Free energy of the Ising antiferromagnet in a field on the kagome lattice with second neighbours

The infinite kagome lattice with second neighbours has sites A, B and C in each cell (x,y). With a bare letter meaning cell 0, the bonds of type 1 are the translates of A–B, A–B(−1,0), A–C, A–C(0,−1), B–C and B–C(1,−1); those of type 2 are the translates of A–B(0,−1), A–B(−1,1), A–C(−1,0), A–C(1,−1), B–C(1,0) and B–C(0,−1). Each site has a spin + or −, and δᵢⱼ is 1 for equal spins and 0 otherwise, while uᵢ is 1 for + and 0 for −. The Boltzmann weight has a factor (7/8)^δᵢⱼ for each bond of type 1, (1/2)^δᵢⱼ for each bond of type 2 and 4^uᵢ for each site. Up to a shift of the energy's zero, that is H = −ΣJσᵢσⱼ − hΣσᵢ with βJ₁ = −0.067, βJ₂ = −0.347 and βh = 0.693. Z sums these weights on a box of N sites with free boundaries. Bound p = lim (ln Z)/N, which is −βf per site.

Bounds are rounded outwards (lower ones down, upper ones up). Gaps and percentages come from the printed numbers.

Give the states +, − independent probabilities (5/8, 3/8) on every site. By Gibbs–Bogoliubov, p is at least any state's entropy plus its mean log weight, here 0.6616 + (17/16) ln(7/8) + (17/16) ln(1/2) + (5/8) ln 4, so p ≥ 0.6496.

Order the sites by y, then x, then letter, and write the weight as a product of one factor W per site, which depends on that site and on a few earlier ones, its shield. Summing over the last site turns its W into a number R(shield), and so on backwards, so each site multiplies Z by between min R and max R. Moving a positive factor from some sites in one W to their translates in another leaves p unchanged, and can make R more even. Each site is numbered 0, and its shield 1, 2, … is the first k of its list, but always includes those before the semicolon, with which it interacts.
A: C(−1,0), B(−1,0), C(1,−1), C(0,−1), B(0,−1); A(1,−1), C(2,−1), B(1,−1), C(−2,0), A(−1,0), C(3,−1)
B: A, C(1,−1), A(1,−1), C(0,−1); C(2,−1), B(−1,0), B(1,−1), C(3,−1), B(2,−1), C(−1,0), A(2,−1)
C: B, A, B(−1,0); C(2,−1), B(1,−1), C(−1,0), C(1,−1), C(−2,0), A(−1,0), A(2,−1), C(−3,0)

With nothing moved, only the sites that interact with site 0 matter.
A: W = (7/8)^(δ₀₂ + δ₀₄) · (1/2)^(δ₀₁ + δ₀₃ + δ₀₅) · 4^u₀. The 32 sums run from R(++++−) = 49/64 + 1/2 = 81/64 to R(−−−−−) = 4 + 49/512 = 2097/512.
B: W = (7/8)^(δ₀₁ + δ₀₂) · (1/2)^(δ₀₃ + δ₀₄) · 4^u₀, so R(++++) = R(−−++) = 113/64, R(+++−) = R(++−+) = 65/32, R(++−−) = 53/16, R(+−++) = R(−+++) = 2×7/8 = 7/4, R(+−−−) = R(−+−−) = 119/32, R(−−+−) = R(−−−+) = 305/128, R(−−−−) = 4 + 49/256 = 1073/256, and otherwise R = 35/16.
C: W = (7/8)^(δ₀₁ + δ₀₂) · (1/2)^δ₀₃ · 4^u₀, so R(+++) = 49/32 + 1 = 81/32, R(++−) = 49/16 + 1/2 = 57/16, R(+−+) = R(−++) = 7/4 + 7/8 = 21/8, R(+−−) = R(−+−) = 7/2 + 7/16 = 63/16, R(−−+) = 2 + 49/64 = 177/64, R(−−−) = 4 + 49/128 = 561/128.
Hence 81/64 × 7/4 × 81/32 ≤ e^(3p) ≤ 2097/512 × 1073/256 × 561/128, and 0.574 ≤ p ≤ 1.441.

At k = 3, move factors from 3,5 of A to 0,3 of C; 3,4 of B to 0,1 of A; 5 of A to 0 of B; 1 of A to 0 of C; 3 of A to 0 of C; 3 of B to 0 of A and 4 of B to 0 of C.
A: W = (7/8)^(δ₀₂ + δ₀₄) · (1/2)^(δ₀₁ + δ₀₃ + δ₀₅) · 4^u₀ · (3/4)^δ₃₅ · (9/7)^(u₁ + δ₀₁) · (11/8)^(u₃ + u₅) · (4/5)^u₀. The 32 sums run from R(++−+−) = 1.519 + 0.241 = 1.760 to R(+++++) = 0.718 + 1.823 = 2.541.
B: W = (7/8)^(δ₀₁ + δ₀₂) · (1/2)^(δ₀₃ + δ₀₄) · 4^u₀ · (7/9)^δ₃₄ · (8/11)^u₀ · (5/4)^u₃ · (4/3)^u₄, so R(++++) = 2.018, R(+++−) = 2.017, R(++−+) = 2.152, R(++−−) = 1.7323 + 0.1944 ≈ 1.927, R(+−++) = R(−+++) = 1.959, R(+−+−) = R(−++−) = 2.138, R(+−−+) = R(−+−+) = 2.280, R(+−−−) = R(−+−−) = 2.150, R(−−++) = 1.935, R(−−+−) = 2.297, R(−−−+) = 1.9394 + 0.5104 ≈ 2.450, R(−−−−) = 2.411.
C: W = (7/8)^(δ₀₁ + δ₀₂) · (1/2)^δ₀₃ · 4^u₀ · (4/3)^(−u₀ + δ₀₃) · (7/9)^u₀ · (8/11)^u₀, so R(+++) = 0.866 + 1 = 1.866, R(++−) = 1.299 + 0.667 = 1.966, R(+−+) = R(−++) = 0.990 + 0.875 = 1.865, R(+−−) = R(−+−) = 1.485 + 0.583 = 2.068, R(−−+) = 1.131 + 0.766 = 1.897, R(−−−) = 1.697 + 0.510 = 2.207.
Hence, rounding outwards, 1.759 × 1.926 × 1.864 ≤ e^(3p) ≤ 2.541 × 2.450 × 2.208, and 0.614 ≤ p ≤ 0.874.

Next, arbitrary moved factors are optimized for each side separately, the lower one by a local search. The upper bound is then the Markov entropy decomposition, which replaces the entropy per site by that of a site given its shield. Gaps are relative to Δ = p − 0.5596, the gain over uniformly random states, which is 0.176 at the midpoint of the best bounds.
k | shield states | p ≥ | p ≤ | gap/Δ | time
3 | 56 | 0.698 | 0.770 | 41% | 0.2 s
4 | 64 | 0.701 | 0.766 | 37% | 0.2 s
5 | 96 | 0.713 | 0.755 | 24% | 0.2 s
6 | 192 | 0.724 | 0.746 | 13% | 0.3 s
7 | 384 | 0.727 | 0.743 | 9.1% | 0.4 s
8 | 768 | 0.728 | 0.742 | 8.0% | 0.8 s
9 | 1,536 | 0.7309 | 0.7394 | 4.8% | 3 s
10 | 3,072 | 0.7318 | 0.7388 | 4.0% | 11 s
11 | 6,144 | 0.7327 | 0.7381 | 3.1% | 39 s

Adding A(1,−1) for A, B(−1,0) for B and C(−1,0) for C at k = 6 divides the gap by 1.9, while adding C(2,−1) for C at k = 4 removes 9.7% of it. The Bethe approximation, 0.7555, lies 9.9% of Δ above the best upper bound. At k = 7, the upper bound is 1.441 with nothing moved, 0.933 with one-site factors, 0.747 with pairs and 0.743 with triples, as with all factors.

The local distribution that attains the k = 11 upper bound has, uncertified, ⟨δᵢⱼ⟩ = 0.502 on type 1, ⟨δᵢⱼ⟩ = 0.415 on type 2 and ⟨uᵢ⟩ = 0.614, against 0.531, 0.531 and 0.625 in the product state. With the weight 4^(uᵢ) changed to w^(uᵢ), the bounds on p are these.
w | product state ≥ | k = 7 ≥ | k = 7 ≤
5/3 | 0.133 | 0.220 | 0.236
5/2 | 0.364 | 0.447 | 0.463
3 | 0.472 | 0.553 | 0.569
4 | 0.649 | 0.727 | 0.743
5 | 0.792 | 0.867 | 0.882
6 | 0.912 | 0.984 | 0.998
10 | 1.264 | 1.327 | 1.338